Raising a lower bound for paired electrons, a few operators at a time: 10 electrons in 9 orbitals of the molecule NN=S

The molecule H₂N₂S (SMILES NN=S, with its heavy atoms numbered from the left). It lies in the xy plane. Bond lengths in Å: N1–N2 1.30; N2–S 1.57. We keep 10 electrons in 9 localized RHF/cc-pVDZ orbitals, and freeze the other 22. Filled in the mean field: 1 = s(S), 2 = sp(N2), 3 = πz(N1–N2), 4 = πz(N2–S), 5 = p(S). Empty: 6 = πz*(N1–N2–S), 7 = outer π(N2–S), 8 = outer d(S), 9 = outer d′(S). Outer orbitals lie beyond the valence shells.

We keep only the states in which every orbital is empty or holds a pair (seniority zero), so that each orbital is a pseudospin. Let b_p remove the pair from orbital p, and n_p = b_p†b_p. Operators on different orbitals commute, b_p b_p = 0 and b_p b_p† = 1 − n_p. Then H = Σ ε_p n_p + Σ_(p<q) [V_pq n_p n_q + K_pq (b_p†b_q + b_q†b_p)], where ε is the energy of a pair, V the repulsion of two pairs and K the exchange integral. It is defined by these rounded values, in millihartree, and any others are zero.
ε1 = −6939, ε2 = −6948, ε3 = −5758, ε4 = −6749, ε5 = −6260, ε6 = −6415, ε7 = −4666, ε8 = −4891, ε9 = −4892
V12 = 962, V13 = 797, V14 = 1465, V15 = 1669, V16 = 1201, V17 = 1291, V18 = 1859, V19 = 1846, V23 = 1415, V24 = 1472, V25 = 1063, V26 = 1951, V27 = 1829, V28 = 1084, V29 = 1096, V34 = 1055, V35 = 874, V36 = 1386, V37 = 1126, V38 = 888, V39 = 885, V45 = 1473, V46 = 1381, V47 = 1420, V48 = 1561, V49 = 1558, V56 = 1240, V57 = 1281, V58 = 1712, V59 = 1701, V67 = 1573, V68 = 1296, V69 = 1301, V78 = 1337, V79 = 1337, V89 = 1914
K12 = 1, K13 = 3, K14 = 58, K15 = 97, K16 = 34, K17 = 26, K18 = 50, K19 = 49, K23 = 9, K24 = 20, K25 = 3, K26 = 52, K27 = 96, K28 = 1, K29 = 2, K34 = 18, K35 = 1, K36 = 83, K37 = 2, K38 = 4, K39 = 3, K45 = 18, K46 = 112, K47 = 8, K48 = 56, K49 = 58, K56 = 8, K57 = 35, K58 = 79, K59 = 75, K67 = 12, K68 = 25, K69 = 25, K78 = 11, K79 = 12, K89 = 15

E₀ is the lowest energy of this H for 5 pairs. Leaving out states can only raise the energy, so a lower bound for this H is not one for the whole active space. ⟨H⟩ is linear in the moments, the expectation values of normal-ordered products. As H is real, we can take the state to be real, so that a product and its adjoint have the same moment. Minimizing ⟨H⟩ over all values of the moments that meet a chosen set of necessary conditions is a semidefinite program, and gives a lower bound (the moment or sum-of-squares hierarchy, or bootstrap).

The conditions that we impose are:
- Products of occupations have the moments of some probability distribution over determinants with 5 pairs. Any other moment has the box bounds ±0.5.
- The square O†O has ⟨O†O⟩ ≥ 0 for every real combination O of the operators in a chosen basis, so that their moment matrix ⟨A†B⟩ is positive semidefinite. The basis can hold products of b, b† and n on up to two orbitals. The matrix has a block for each change in the number of pairs: b (with nb), b† (with nb†), b†b (with 1, n and nn), bb and b†b†. A moment enters the program when it first appears in H or in a condition, so a larger basis can bring new unknowns. So we test a candidate on the known part of its matrix, leaving out the operators whose products with it are new moments.

This H is small enough to diagonalize, so we do that first. To make a trial state, we take the main kets of the exact lowest state, and optimize and round their amplitudes. This trial state, which we don't normalize, gives an upper bound. Its kets list the orbitals that hold a pair.
ψ = 500|1 2 3 4 5⟩ − 79|1 2 3 5 6⟩ − 40|1 2 4 5 6⟩ − 27|1 3 4 5 6⟩ − 22|1 2 3 4 8⟩ − 21|1 2 3 4 9⟩ − 19|1 3 4 5 7⟩ − 13|1 2 3 5 8⟩ − 13|1 2 3 5 9⟩ − 9|2 3 4 5 8⟩ − 9|2 3 4 5 9⟩ − 7|2 3 4 5 6⟩ − 7|1 2 3 4 7⟩ − 4|2 3 4 5 7⟩ + 4|1 2 3 6 8⟩ + 3|1 3 5 6 7⟩ + 3|1 2 3 6 9⟩ + 2|1 4 5 6 7⟩ + 2|1 2 4 6 8⟩ + 2|2 3 5 6 8⟩ + 2|1 2 4 6 9⟩ + 2|2 3 5 6 9⟩ + |1 3 4 6 8⟩ + |1 2 5 6 8⟩ + |1 2 5 6 9⟩ + |1 2 3 8 9⟩
Its energy is U ≈ −20452.510, and its correlation energy, counted from its first ket, is 44. The orbitals hold 2.00, 1.99, 1.99, 1.95, 1.99, 0.07, 0.00, 0.01 and 0.01 electrons, each rounded separately. By the gap we mean U minus the lower bound, and by a gain or loss a rise or fall of the lower bound. We also use E₀ to judge our progress and decide when to stop.

We start with an empty basis. The bound is then −21570.

At each step we look for single operators or small groups that would rule out the current minimizer, and shortlist them, mainly by cheap estimates that use ψ. We try each candidate by solving again, and keep the one that raises the bound most per operator. Those that we show or work through are picked afterwards: the winner, and a sample that favours large gains and violations. Choices are made before rounding, and ties or very near ties are broken arbitrarily. Gains, losses and computed bounds follow from the rounded gaps, so a very small gain or loss shows as zero. Moments, matrix entries, weights and other diagnostics are each rounded from unrounded values, so they can disagree in the last digits, or show as zero when small. Numbers are computed in floating point unless they are called proved. Proved bounds are rounded outwards, and the windows between them come from the printed numbers, as do percentages. By the minimizer we mean the optimal moments, taken near their analytic centre if they aren't unique.

The dual solution is a certificate: it writes ⟨H⟩ as the bound plus nonnegative terms, such as weighted squares. A term's slack is its value in ψ, so the slacks add up to the gap and show where the bound, or ψ, falls short. In a tight certificate, an operator's square can therefore have a large weight only if the operator nearly annihilates ψ. A certificate's split into squares isn't unique, so squares that we quote in different places can come from different splits. In tables, O combines the new operators, and perhaps some already in the basis, so that its square has a negative average at the minimizer.

Step 1. The gap is 1117. We try 14 candidates, and show 8.
Terms with most slack, taking at most one from each block: 194(0.5 + ⟨b1†b5⟩) has 97; 192(0.5 + ⟨b2†b7⟩) has 89.
The off-diagonal moments that lower the minimizer's energy most, relative to ψ, are ⟨b1†b5⟩ = −0.5 (0.00 in ψ; coefficient 194 in ⟨H⟩, counting every term with this moment), ⟨b2†b7⟩ = −0.5 (−0.04 in ψ; coefficient 192 in ⟨H⟩), ⟨b4†b6⟩ = −0.5 (−0.15 in ψ; coefficient 224 in ⟨H⟩) and ⟨b5†b8⟩ = −0.5 (−0.04 in ψ; coefficient 158 in ⟨H⟩).
add | O | ⟨O†O⟩ | in ψ | gain
n4, b4†b6 | b4†b6 + 0.4 n4 | −0.24 | 0.058 | 93
b4, b6, b9 | b6 + b9 + 0.6 b4 | −1.8 | 0.18 | 174
b6, b7, b8 | b6 + b7 + b8 | −3.0 | 0.05 | 48
b7, b8, b9 | b7 + b8 + b9 | −3.0 | 0.02 | 38
b1†, b4†, b5† | b1† + b4† + b5† | −3.0 | 0.04 | 173
b1†, b5† | b1† + b5† | −1.0 | 0.01 | 97
b1†, n1b5† | b1† + n1b5† | −1.0 | 0.01 | 97
b5†, n5b1† | b5† + n5b1† | −1.0 | 0.01 | 97
We keep b4, b6 and b9. To see why b6 and b4 go together, note that b6|1 2 3 5 6⟩ = b4|1 2 3 4 5⟩. These kets have amplitudes −79 and 500 in ψ, so they cancel in b6 + 0.16 b4. Its square averages to 0.0094 in ψ, against 0.033 for b6 alone. The new certificate has b4 in the square of b6 + 0.52 b9 + 0.18 b4, with weight 611, and its cross terms with b4 supply all of the coefficient 224 of ⟨b4†b6⟩ in ⟨H⟩.

Step 2. The gap is 943. We try 15 candidates, and show 6.
The minimizer has ⟨b3†b9⟩ = −0.5 (0.00 in ψ; coefficient 6 in ⟨H⟩), ⟨b3†b6⟩ = −0.5 (−0.08 in ψ; coefficient 166 in ⟨H⟩), ⟨n3⟩ = 1, ⟨n6⟩ = 0.03, ⟨n9⟩ = 0.00 and ⟨b6†b9⟩ = 0.01. For O = b9 + 0.9 b6 + 0.7 b3,
⟨O†O⟩ = ⟨n9⟩ + 0.81⟨n6⟩ + 0.49⟨n3⟩ + 1.8⟨b6†b9⟩ + 1.4⟨b3†b9⟩ + 1.26⟨b3†b6⟩ = 0.00 + 0.02 + 0.49 + 0.02 − 0.70 − 0.63 = −0.80, against 0.43 in ψ.
Adding b3 would constrain ⟨b3†b6⟩, ⟨b3†b4⟩ and ⟨b3†b9⟩, whose box-bound terms have slack 70 + 18 + 3 = 91. It gains 90.
Other candidates:
add | O | ⟨O†O⟩ | in ψ | gain
b1, b5, b8 | b8 + b9 + 0.6 b1 + 0.6 b5 | −3.0 | 0.59 | 398
b5 | b9 + 0.9 b6 + 0.7 b5 | −0.81 | 0.47 | 83
b7 | b7 + b9 | −1.0 | 0.01 | 32
b8 | b8 + b9 | −1.0 | 0.01 | 94
n1b5†, n5b1† | n1b5† + n5b1† | −1.0 | 0.01 | 97
We keep b1, b5 and b8.

Step 3. The gap is 545. We try 22 candidates, and show 11.
(a) The minimizer has ⟨b2†b9⟩ = −0.5 (0.00 in ψ; coefficient 4 in ⟨H⟩), ⟨n2⟩ = 1 and ⟨n9⟩ = 0.00. For O = b9 + 0.4 b2,
⟨O†O⟩ = ⟨n9⟩ + 0.16⟨n2⟩ + 0.8⟨b2†b9⟩ = 0.00 + 0.16 − 0.40 = −0.24, against 0.16 in ψ.
Adding b2 would constrain ⟨b2†b6⟩, ⟨b2†b4⟩, ⟨b2†b5⟩, ⟨b2†b9⟩ and 2 more, whose box-bound terms have slack 47 + 20 + 3 + 2 + 2 = 74. It gains 61.
(b) The minimizer has ⟨b1†b5⟩ = −0.5 (0.00 in ψ; coefficient 194 in ⟨H⟩), ⟨n1⟩ = 1, ⟨n5⟩ = 1.00 and ⟨n1n5⟩ = 1.00. For O = n1b5† + n5b1†,
⟨O†O⟩ = [⟨n1⟩ − ⟨n1n5⟩] + [⟨n5⟩ − ⟨n1n5⟩] + 2⟨b1†b5⟩ = 0.00 + 0.00 − 1.00 = −1.00, against 0.01 in ψ.
Adding n1b5† and n5b1† would constrain ⟨b1†b5⟩, whose box-bound term has slack 81. They gain 92.
(c) The minimizer has ⟨b7†b9⟩ = −0.5 (0.00 in ψ; coefficient 24 in ⟨H⟩), ⟨b3†b7⟩ = −0.5 (0.00 in ψ; coefficient 4 in ⟨H⟩), ⟨n3⟩ = 1, ⟨n7⟩ = 0, ⟨b2†b3⟩ = −0.5, ⟨b2†b7⟩ = −0.5 and ⟨b3†b9⟩ = −0.5. For O = b7 + b9 + 0.6 b2 + 0.6 b3,
⟨O†O⟩ = ⟨n7⟩ + ⟨n9⟩ + 0.36⟨n2⟩ + 0.36⟨n3⟩ + 2⟨b7†b9⟩ + 1.2⟨b2†b7⟩ + 1.2⟨b3†b7⟩ + 1.2⟨b2†b9⟩ + 1.2⟨b3†b9⟩ + 0.72⟨b2†b3⟩ = 0.72 (diagonal) − 3.76 (cross terms) = −3.04, against 0.68 in ψ.
Adding b2, b3 and b7 would constrain ⟨b2†b7⟩, ⟨b3†b6⟩, ⟨b2†b6⟩, ⟨b5†b7⟩ and 17 more, whose box-bound terms have slack 89 + 70 + 47 + 34 + 137 = 377. They gain 361, and separately they gain 61, 96 and 103.
Gains from other candidates: n2 and b2†b7 → 91; b3 → 96; b7 → 103; n1b5 → 83; n4b5 → 9; n5b1 → 63; n5b4 → 9; b1† and n1b5† → 92.
We keep b2, b3 and b7. The new certificate has b2 in the square of b7 + 0.54 b6 + 0.12 b4 + 0.12 b2 + …, with weight 801, and its cross terms with b2 supply all of the coefficient 192 of ⟨b2†b7⟩ in ⟨H⟩.

Step 4. The gap is 183.7. We try 31 candidates, and show 11.
(a) The minimizer has ⟨b1†b5⟩ = −0.5 (0.00 in ψ; coefficient 194 in ⟨H⟩), ⟨n1⟩ = 1, ⟨n5⟩ = 1.00 and ⟨n1n5⟩ = 1.00. For O = b5 − 0.9 n1b5 + 0.4 b1,
⟨O†O⟩ = ⟨n5⟩ + 0.81⟨n1n5⟩ + 0.16⟨n1⟩ − 1.8⟨n1n5⟩ + 0.8⟨b1†b5⟩ = 1.00 + 0.81 + 0.16 − 1.80 − 0.40 = −0.23, against 0.17 in ψ.
Adding n1b5 would bring in 7 new moments. It gains 82.3.
(b) For O = n1b5† + n5b1†,
⟨O†O⟩ = [⟨n1⟩ − ⟨n1n5⟩] + [⟨n5⟩ − ⟨n1n5⟩] + 2⟨b1†b5⟩ = 0.00 + 0.00 − 1.00 = −1.00, against 0.01 in ψ.
Adding n1b5† and n5b1† would constrain ⟨b1†b5⟩, whose box-bound term has slack 81. They gain 91.2.
Gains from other candidates: the constant, b1†b5 and b4†b1 → 122.1; n1 and b1†b5 → 81.3; n1b3 → 0.4; n2b3 → 1.6; n2b4 → 8.9; n3b1 → 0.4; n4b1 → 36.3; b1†, b4† and b5† → 152.7; b1† and n1b5† → 91.2.
We keep n1b5. Note that n1b5|1 2 3 4 5⟩ = b5|1 2 3 4 5⟩. So this ket of ψ is annihilated by n1b5 − b5. Its square averages to 0.001 in ψ, against 1.0 for n1b5 alone. The new certificate has n1b5 in the square of b5 − 0.99 n1b5 + 0.1 b1 + …, with weight 932.

Step 5. The gap is 101.4. We try 31 candidates, and show 8.
Terms with most slack: 98(0.5 + ⟨b1†b4⟩) has 49; the square of b5 − 0.97 n1b5 + 0.27 b6 + 0.26 b8 + … with weight 807 has 12.
Off the diagonal, the energy is lowered most by ⟨b1†b4⟩ = −0.5 (0.00 in ψ; coefficient 116 in ⟨H⟩), ⟨b2†b4⟩ = −0.5 (0.01 in ψ; coefficient 40 in ⟨H⟩) and ⟨b3†b4⟩ = −0.5 (0.01 in ψ; coefficient 36 in ⟨H⟩).
The minimizer has ⟨b1†b4⟩ = −0.5 (0.00 in ψ; coefficient 116 in ⟨H⟩), ⟨n1⟩ = 0.99, ⟨n4⟩ = 0.99 and ⟨n1n4⟩ = 0.99. For O = b1 − 0.9 n4b1 + 0.5 b4,
⟨O†O⟩ = ⟨n1⟩ + 0.81⟨n1n4⟩ + 0.25⟨n4⟩ − 1.8⟨n1n4⟩ + ⟨b1†b4⟩ = 0.99 + 0.80 + 0.25 − 1.78 − 0.50 = −0.24, against 0.28 in ψ.
Adding n4b1 would bring in 7 new moments. It gains 34.9.
Other candidates:
add | O | ⟨O†O⟩ | in ψ | gain
b4†b1, n4, n1n4 | b4†b1 + 0.8 n4 − 0.6 n1n4 | −0.75 | 0.070 | 48.1
n1b4 | b4 − 0.9 n1b4 + 0.5 b1 | −0.24 | 0.26 | 37.4
n2b5 | b5 − n2b5 + 0.3 b2 | −0.078 | 0.094 | 0.2
n3b4 | b4 − 0.9 n3b4 + 0.4 b3 | −0.23 | 0.18 | 2.9
n3b5 | n1b5 − 0.9 n3b5 − 0.4 b3 | −0.22 | 0.18 | 0.6
b2†, b3†, b4† | b4† + 0.9 b2† + 0.9 b3† | −2.4 | 0.08 | 16.2
n1b4†, n4b1† | n1b4† + n4b1† | −1.0 | 0.03 | 48.1
We keep n1b4. Note that n1b4|1 2 3 4 5⟩ = b4|1 2 3 4 5⟩. So this ket of ψ is annihilated by n1b4 − b4. Its square averages to 0.001 in ψ, against 1.0 for n1b4 alone. The new certificate has n1b4 in the square of b4 − n1b4 + 0.15 b1 + 0.03 b5 + …, with weight 337.

Step 6. The gap is 64.0. We try 32 candidates, and show 8.
Terms with most slack: the square of b5 − 0.97 n1b5 + 0.57 b4 − 0.53 n1b4 + … with weight 383 has 24; 21(0.5 + ⟨n1b4†b5⟩) has 11.
Off the diagonal, the energy is lowered most by ⟨b1†b5⟩ = −0.14 (0.00 in ψ; coefficient 194 in ⟨H⟩), ⟨b2†b4⟩ = −0.5 (0.01 in ψ; coefficient 40 in ⟨H⟩), ⟨b3†b4⟩ = −0.5 (0.01 in ψ; coefficient 36 in ⟨H⟩) and ⟨b4†b5⟩ = −0.48 (0.00 in ψ; coefficient 36 in ⟨H⟩).
The minimizer has ⟨b1†b5⟩ = −0.14 (0.00 in ψ; coefficient 194 in ⟨H⟩), ⟨n1⟩ = 0.98, ⟨n5⟩ = 1 and ⟨n1n5⟩ = 0.980. For O = b1 + 0.9 b5 − 0.9 n1b5 − 0.9 n5b1,
⟨O†O⟩ = ⟨n1⟩ + 0.81⟨n5⟩ + 1.62⟨n1n5⟩ + 1.8⟨b1†b5⟩ − 3.42⟨n1n5⟩ = 0.98 + 0.81 + 1.59 − 0.25 − 3.35 = −0.22, against 0.018 in ψ.
Adding n5b1 would bring in 7 new moments. It gains 17.4.
Other candidates:
add | O | ⟨O†O⟩ | in ψ | gain
b2†b1, b4†b1 | b2†b1 + b4†b1 | −0.86 | 0.046 | 7.5
n2b3 | b3 − n2b3 + 0.3 b2 | −0.092 | 0.10 | 0.4
n3b4 | b4 − 0.9 n3b4 + 0.4 b3 | −0.23 | 0.18 | 2.5
n4b1 | b1 + 0.9 b4 − 0.9 n1b4 − 0.9 n4b1 | −0.23 | 0.041 | 10.7
n4b2 | b2 − 0.9 n4b2 + 0.4 b4 | −0.23 | 0.20 | 8.7
b2†, b3†, b4† | b4† + 0.9 b2† + 0.9 b3† | −2.3 | 0.08 | 15.3
n2b4†, n4b2† | n2b4† + n4b2† | −1.0 | 0.05 | 9.1
We keep n5b1. Note that n5b1|1 2 3 4 5⟩ = b1|1 2 3 4 5⟩. So this ket of ψ is annihilated by n5b1 − b1. Its square averages to 0.004 in ψ, against 1.0 for n5b1 alone. The new certificate has n5b1 in the square of b5 − n1b5 + 0.54 b1 − 0.54 n5b1, with weight 169.

Step 7. The gap is 46.6. We try 31 candidates, and show 10.
Terms with most slack: 21(0.5 + ⟨n1b4†b5⟩) has 11; the square of b6 + 0.53 n1b4 + 0.51 b7 + 0.28 b2 + … with weight 86 has 11.
Off the diagonal, the energy is lowered most by ⟨b2†b4⟩ = −0.5 (0.01 in ψ; coefficient 40 in ⟨H⟩), ⟨b3†b4⟩ = −0.5 (0.01 in ψ; coefficient 36 in ⟨H⟩), ⟨b4†b5⟩ = −0.50 (0.00 in ψ; coefficient 36 in ⟨H⟩) and ⟨b1†b4⟩ = −0.07 (0.00 in ψ; coefficient 116 in ⟨H⟩).
add | O | ⟨O†O⟩ | in ψ | gain
b4†b1, b5†b1 | b4†b1 + b5†b1 | −1.0 | 0.03 | 10.8
n2b4 | b4 − 0.9 n2b4 + 0.4 b2 | −0.23 | 0.18 | 8.0
n3b2 | b2 − n3b2 + 0.2 b3 | −0.057 | 0.048 | 0.2
n4b2 | b2 − 0.9 n4b2 + 0.4 b4 | −0.23 | 0.20 | 7.8
n4b5 | b5 − 0.9 n4b5 + 0.4 n1b4 | −0.23 | 0.19 | 8.6
n5b4 | b4 − 0.9 n5b4 + 0.5 n1b5 | −0.23 | 0.26 | 7.8
b2†, b3†, b4† | b4† + 0.8 b2† + 0.8 b3† | −1.9 | 0.07 | 14.6
n1b4†, n1b5† | n1b4† + n1b5† | −1.0 | 0.03 | 10.8
n1b4†, n4b5† | n1b4† + n4b5† | −1.0 | 0.03 | 10.8
n1b5†, n5b4† | n1b5† + n5b4† | −1.0 | 0.03 | 10.9
We keep n4b5. Note that n4b5|1 2 3 4 5⟩ = b5|1 2 3 4 5⟩. So this ket of ψ is annihilated by n4b5 − b5. Its square averages to 0.025 in ψ, against 1.0 for n4b5 alone. The new certificate has n4b5 in the square of b5 − 0.99 n4b5 + 0.79 n1b4 − 0.62 b4 + …, with weight 67.

Step 8. The gap is 38.0. We try 32 candidates, and show 10.
(a) The minimizer has ⟨b2†b4⟩ = −0.5 (0.01 in ψ; coefficient 40 in ⟨H⟩), ⟨n2⟩ = 1.00, ⟨n4⟩ = 0.97 and ⟨n2n4⟩ = 0.97. For O = b4 − 0.9 n2b4 + 0.4 b2,
⟨O†O⟩ = ⟨n4⟩ + 0.81⟨n2n4⟩ + 0.16⟨n2⟩ − 1.8⟨n2n4⟩ + 0.8⟨b2†b4⟩ = 0.97 + 0.79 + 0.16 − 1.75 − 0.40 = −0.23, against 0.18 in ψ.
Adding n2b4 would bring in 9 new moments. It gains 8.1.
(b) For O = n2b4† + n4b2†,
⟨O†O⟩ = [⟨n2⟩ − ⟨n2n4⟩] + [⟨n4⟩ − ⟨n2n4⟩] + 2⟨b2†b4⟩ = 0.03 + 0.00 − 1.00 = −0.97, against 0.05 in ψ.
Adding n2b4† and n4b2† gains 8.6.
Gains from other candidates: b2†b1 and b4†b1 → 7.9; n1b2 → 1.6; n2b1 → 1.8; n4b1 → 4.0; n4b2 → 6.6; n5b3 → 0.9; b2† and b4† → 8.6; n1b2† and n2b1† → 1.9.
We keep n2b4.

If a square averages to −v at the minimizer, forcing it up to zero should raise the bound by about kv²/2, where k is its stiffness. A new operator often gains more than that, since it allows other squares too. One extra solve gives the stiffness of every square: 1/k = gᵀ(∇²Φ)⁻¹g, where g is the gradient of that average with respect to the independent moments, and Φ = −μ Σ log det is the interior-point solver's barrier, summed over the blocks and scalar inequalities, at the central path's point with μ = gap/200. These estimates can be a poor guide, so we leave them out at steps where box bounds account for much of the gap, and out of a step's table, or its set of worked examples, if that has an estimate far above the gap.

Step 9. The gap is 29.91. We try 31 candidates, and show 9.
Off the diagonal, the energy is lowered most by ⟨b3†b4⟩ = −0.48 (0.01 in ψ; coefficient 36 in ⟨H⟩), ⟨b1†b6⟩ = −0.14 (−0.01 in ψ; coefficient 68 in ⟨H⟩) and ⟨b2†b3⟩ = −0.46 (0.00 in ψ; coefficient 18 in ⟨H⟩).
add | lowest eigenvector of the enlarged matrix | eigenvalue −v | eigenvector's square in ψ | k | kv²/2 | gain
b3†b2, b4†b2 | 0.7 b3†b2 + 0.7 b4†b2 | −0.48 | 0.028 | 65 | 7.5 | 2.51
n1b3 | 0.7 b3 − 0.6 n1b3 − 0.3 n5b1 − 0.2 b5 + … | −0.11 | 0.11 | 120 | 0.73 | 1.04
n4b1 | 0.6 n1b4 + 0.5 n4b1 − 0.5 b4 − 0.3 b1 + … | −0.030 | 0.011 | 8500 | 3.8 | 3.91
n5b2 | 0.7 b2 − 0.6 n5b2 + 0.2 n4b5 + 0.2 b5 + … | −0.14 | 0.13 | 29 | 0.28 | 0.46
n5b4 | 0.6 n5b4 + 0.5 n4b5 − 0.3 b5 − 0.3 n1b5 + … | −0.12 | 0.023 | 660 | 4.8 | 2.73
b1†, n1b2† | 0.7 n1b2† − 0.7 b1† | −0.50 | 0.002 | 140 | 18 | 2.62
b2†, n1b2†, n2b1† | 0.7 n2b1† − 0.5 n1b2† − 0.5 b2† | −0.70 | 0.003 | 68 | 17 | 2.62
b2†, n2b1† | 0.7 b2† − 0.7 n2b1† | −0.50 | 0.002 | 140 | 18 | 2.62
n1b2†, n2b1† | 0.7 n1b2† − 0.7 n2b1† | −0.50 | 0.002 | 140 | 18 | 2.62
We keep n4b1.

Step 10. The gap is 26.00. We try 31 candidates, and show 6.
add | eigenvector | −v | in ψ | k | kv²/2 | gain
b4†b1, b5†b1 | 0.7 b5†b1 + 0.7 b4†b1 | −0.16 | 0.016 | 710 | 9.1 | 3.27
n3b1 | 0.7 n3b1 + 0.4 b3 − 0.3 n4b1 − 0.3 n5b1 + … | −0.18 | 0.26 | 40 | 0.65 | 1.13
n5b3 | 0.7 b3 − 0.6 n5b3 − 0.2 b5 − 0.2 n1b5 + … | −0.13 | 0.12 | 23 | 0.19 | 0.83
n5b4 | 0.6 n5b4 + 0.5 n4b5 − 0.3 b5 − 0.3 n1b5 + … | −0.12 | 0.024 | 990 | 7.1 | 3.53
b1†, b2†, b3† | 0.6 b2† − 0.6 b1† + 0.6 b3† | −0.91 | 0.005 | 48 | 20 | 5.87
n1b2†, n2b1† | 0.7 n2b1† − 0.7 n1b2† | −0.50 | 0.002 | 96 | 12 | 2.44
We keep n5b4.

Step 11. The gap is 22.47. We try 32 candidates, and show 10.
Terms with most slack: the square of b6 + 0.53 b4 + 0.52 b7 − 0.31 n2b4 + … with weight 209 has 7; 6.0(0.5 + ⟨n2b3†b4⟩) has 3.1; 333⟨n1n2n4n5n6⟩ has 2.0.
(a) The minimizer has ⟨n2b3†b4⟩ = −0.5 (0.01 in ψ; coefficient 0 in ⟨H⟩), ⟨n3⟩ = 1, ⟨n2n4⟩ = 0.97, ⟨n3n4⟩ = 0.98 and ⟨n2n3n4⟩ = 0.97. For O = n2b4 − 0.9 n3b4 + 0.4 b3,
⟨O†O⟩ = ⟨n2n4⟩ + 0.81⟨n3n4⟩ + 0.16⟨n3⟩ − 1.8⟨n2n3n4⟩ + 0.8⟨n2b3†b4⟩ = 0.97 + 0.79 + 0.16 − 1.75 − 0.40 = −0.23, against 0.19 in ψ.
Adding n3b4 would bring in 9 new moments, and give the enlarged matrix the lowest eigenvalue −0.24, whose eigenvector's square has stiffness 57, which suggests a gain of 1.6. It gains 3.16.
(b) The minimizer has ⟨b2†b3⟩ = −0.5 (0.00 in ψ; coefficient 18 in ⟨H⟩), ⟨n5b1†b2⟩ = 0.47 (0.00 in ψ; coefficient 0 in ⟨H⟩), ⟨n5b1†b3⟩ = 0.37 (0.00 in ψ; coefficient 0 in ⟨H⟩), ⟨n2⟩ = 1.00, ⟨n5⟩ = 0.99 and ⟨n1n5⟩ = 0.99. For O = b2† + 0.9 b3† − 0.9 n5b1†,
⟨O†O⟩ = [1 − ⟨n2⟩] + 0.81[1 − ⟨n3⟩] + 0.81[⟨n5⟩ − ⟨n1n5⟩] + 1.8⟨b2†b3⟩ − 1.8⟨n5b1†b2⟩ − 1.62⟨n5b1†b3⟩ = 0.00 + 0.00 + 0.00 − 0.90 − 0.85 − 0.60 = −2.35, against 0.01 in ψ.
Adding b2†, b3† and n5b1† would give eigenvalue −0.89 and stiffness 40, so we expect 16. They gain 5.11.
(c) The minimizer has ⟨n2n3⟩ = 1.00. For O = b3†b2 + b4†b2,
⟨O†O⟩ = [⟨n2⟩ − ⟨n2n3⟩] + [⟨n2⟩ − ⟨n2n4⟩] + 2⟨n2b3†b4⟩ = 0.00 + 0.03 − 1.00 = −0.97, against 0.06 in ψ.
Adding b3†b2 and b4†b2 would give eigenvalue −0.49 and stiffness 92, so we expect 11. They gain 3.44.
Gains from other candidates: n1b2 → 2.23; n2b1 → 2.27; n3b1 → 0.80; n3b2 → 1.73; b1†, b2† and b3† → 5.92; b2†, b3† and n2b4† → 5.82; b2†, n2b3† and n2b4† → 5.82.
We keep n3b4.

Step 12. The gap is 19.31. We try 31 candidates, and show 10.
(a) The minimizer has ⟨b2†b3⟩ = −0.5 (0.00 in ψ; coefficient 18 in ⟨H⟩), ⟨n2⟩ = 1.00, ⟨n3⟩ = 1 and ⟨n2n3⟩ = 1.00. For O = b2 − 0.9 n3b2 + 0.4 b3,
⟨O†O⟩ = ⟨n2⟩ + 0.81⟨n2n3⟩ + 0.16⟨n3⟩ − 1.8⟨n2n3⟩ + 0.8⟨b2†b3⟩ = 1.00 + 0.81 + 0.16 − 1.80 − 0.40 = −0.23, against 0.18 in ψ.
Adding n3b2 would bring in 12 new moments, and give eigenvalue −0.12 and stiffness 640, so we expect 4.6. It gains 2.28.
(b) For O = n2b3† + n3b2†,
⟨O†O⟩ = [⟨n2⟩ − ⟨n2n3⟩] + [⟨n3⟩ − ⟨n2n3⟩] + 2⟨b2†b3⟩ = 0.00 + 0.00 − 1.00 = −1.00, against 0.02 in ψ.
Adding n2b3† and n3b2† would give eigenvalue −0.50 and stiffness 130, so we expect 16. They gain 2.32.
(c) For O = b3 − 0.9 n2b3 + 0.4 b2,
⟨O†O⟩ = ⟨n3⟩ + 0.81⟨n2n3⟩ + 0.16⟨n2⟩ − 1.8⟨n2n3⟩ + 0.8⟨b2†b3⟩ = 1.00 + 0.81 + 0.16 − 1.80 − 0.40 = −0.23, against 0.18 in ψ.
Adding n2b3 would bring in 12 new moments, and give eigenvalue −0.12 and stiffness 640, so we expect 4.6. It gains 2.17.
Gains from other candidates: the constant, b1†b5 and b2†b5 → 2.44; n1b3 → 1.22; n2b1 → 2.77; n3b5 → 0.25; n4b2 → 0.59; n5b2 → 0.37; b1†, b2† and b3† → 6.51.
We keep n2b1.

Step 13. The gap is 16.54. We try 32 candidates, and show 8.
(a) The minimizer has ⟨b2†b3⟩ = −0.5 (0.00 in ψ; coefficient 18 in ⟨H⟩), ⟨n2⟩ = 1.00, ⟨n3⟩ = 1.00 and ⟨n2n3⟩ = 1.00. For O = b2 − 0.9 n3b2 + 0.4 b3,
⟨O†O⟩ = ⟨n2⟩ + 0.81⟨n2n3⟩ + 0.16⟨n3⟩ − 1.8⟨n2n3⟩ + 0.8⟨b2†b3⟩ = 1.00 + 0.81 + 0.16 − 1.80 − 0.40 = −0.23, against 0.18 in ψ.
Adding n3b2 would bring in 12 new moments, and give eigenvalue −0.14 and stiffness 540, so we expect 5.3. It gains 2.34.
(b) The minimizer has ⟨b2†b5⟩ = −0.5 (0.00 in ψ; coefficient 6 in ⟨H⟩), ⟨n5⟩ = 0.98 and ⟨n2n5⟩ = 0.98. For O = b5 − 0.9 n2b5 + 0.4 b2,
⟨O†O⟩ = ⟨n5⟩ + 0.81⟨n2n5⟩ + 0.16⟨n2⟩ − 1.8⟨n2n5⟩ + 0.8⟨b2†b5⟩ = 0.98 + 0.79 + 0.16 − 1.76 − 0.40 = −0.23, against 0.17 in ψ.
Adding n2b5 would bring in 6 new moments, and give eigenvalue −0.18 and stiffness 11, so we expect 0.18. It gains 0.39.
Gains from other candidates: the constant, n2 and b3†b2 → 2.38; n1b3 → 1.25; n2b3 → 2.24; b2† and b3† → 2.38; n1b3† and n3b1† → 1.32; n2b3† and n3b2† → 2.38.
We keep n3b2. The new certificate has n3b2 in the square of b2 − n3b2 − 0.05 n2b4 + 0.04 n3b4 + …, with weight 136.

Steps 14 to 29, showing only what we keep:
step | gap | add | O | ⟨O†O⟩ | in ψ | gain
14 | 14.20 | n3b6 | b6 − 0.8 n3b6 + 0.2 b3 | −0.018 | 0.016 | 3.31
15 | 10.89 | n4b3 | b4 − n3b4 + 0.9 b3 − 0.9 n4b3 | −0.11 | 0.049 | 0.66
16 | 10.23 | n2b3 | b2 + b3 − n2b3 − 0.9 n3b2 | −0.14 | 0.029 | 0.64
17 | 9.59 | n4b2 | b4 − n2b4 + 0.7 b2 − 0.7 n4b2 | −0.041 | 0.028 | 0.48
18 | 9.11 | n2b5 | b5 − 0.9 n2b5 + 0.5 n4b2 | −0.25 | 0.26 | 0.63
19 | 8.48 | n1b6 | b6 − 0.9 n1b6 + 0.54 b1 − 0.5 n2b1 | −0.0060 | 0.0023 | 0.40
20 | 8.08 | n1b3 | b3 − 0.9 n1b3 + 0.3 n5b1 | −0.11 | 0.10 | 0.33
21 | 7.75 | n2b6 | n1b6 − n2b6 + 0.9 n3b6 + 0.16 n3b4 + 0.15 n3b2 | −0.0082 | 0.0036 | 0.21
22 | 7.54 | n6b7 | b7 − 0.8 n6b7 − 0.5 b6 + 0.5 n2b6 | −0.0022 | 0.00038 | 0.97
23 | 6.57 | n2b7 | b7 − 0.7 n2b7 + 0.04 b2 | −0.0012 | 0.00004 | 0.52
24 | 6.05 | n5b3 | b3 − 0.9 n5b3 + 0.5 n4b5 | −0.24 | 0.26 | 0.14
25 | 5.91 | n5b9 | n5b9 + 0.03 n5b1 + 0.03 n5b4 | −0.0017 | 0.00017 | 0.14
26 | 5.77 | n5b8 | n5b8 + 0.03 n5b1 + 0.03 n5b4 | −0.0018 | 0.00017 | 0.40
27 | 5.37 | n5b6 | n5b6 + 0.7 n2b6 + 0.3 n5b4 + 0.1 n5b3 | −0.010 | 0.0075 | 0.18
28 | 5.19 | n1b2 | b2 − n1b2 − 0.9 b1 + 0.9 n2b1 | −0.043 | 0.0025 | 0.16
29 | 5.03 | b3†b2, b4†b2, b6†b2 | b3†b2 + b4†b2 + 0.2 b6†b2 | −0.053 | 0.0027 | 0.47

At steps 19 and 24 we also tried adding many operators at once and pruning them, but got no better small group. With 37 operators added, the bound is −20457.07 and the gap is 4.56. We stop here to keep the program small.

To see which of the first 18 choices still matter, we take each out of the final basis in turn:
operators | gain when added | loss if removed now
b4, b6, b9 | 174 | 704
b1, b5, b8 | 398 | 635
b2, b3, b7 | 361 | 386
n1b5 | 82.3 | 17.96
n1b4 | 37.4 | 6.72
n5b1 | 17.4 | 9.84
n4b5 | 8.6 | 1.40
n2b4 | 8.1 | 1.70
n4b1 | 3.91 | 4.72
n5b4 | 3.53 | 1.96
n3b4 | 3.16 | 0.07
n2b1 | 2.77 | 0.21
n3b2 | 2.34 | 0.21
n3b6 | 3.31 | 0.33
n4b3 | 0.66 | 0.01
n2b3 | 0.64 | 0.39
n4b2 | 0.48 | 1.32
n2b5 | 0.63 | 1.07

The sum-of-squares certificate for the conditions that we chose, rounded to rational numbers and verified in exact arithmetic, proves E₀ ≥ −20457.08. These are some of its main squares:
weight | operator | slack
2860 | n2b7 − 0.56 b7 + 0.16 n6b7 + … | 0.07
1614 | b8 + 0.05 b5 + 0.03 b4 + 0.03 b1 + … | 0.18
1606 | b9 + 0.05 b5 + 0.04 b4 + 0.03 b1 + … | 0.18
1548 | b7 − 0.28 n6b7 + 0.04 b2 + … | 0.07
1192 | n2b6 − 0.44 b6 − 0.32 n6b7 − 0.11 n1b6 + … | 0.45
635 | n1b6 − 0.43 b6 − 0.27 n3b6 + 0.21 n1b4 + … | 0.24

With the trial state, we have proved −20457.08 ≤ E₀ ≤ −20452.51, a window of 4.57, or 10% of ψ's correlation energy. Our earlier diagonalization gave E₀ ≈ −20452.69, so the lower bound is off by 4.39 and the upper by 0.18.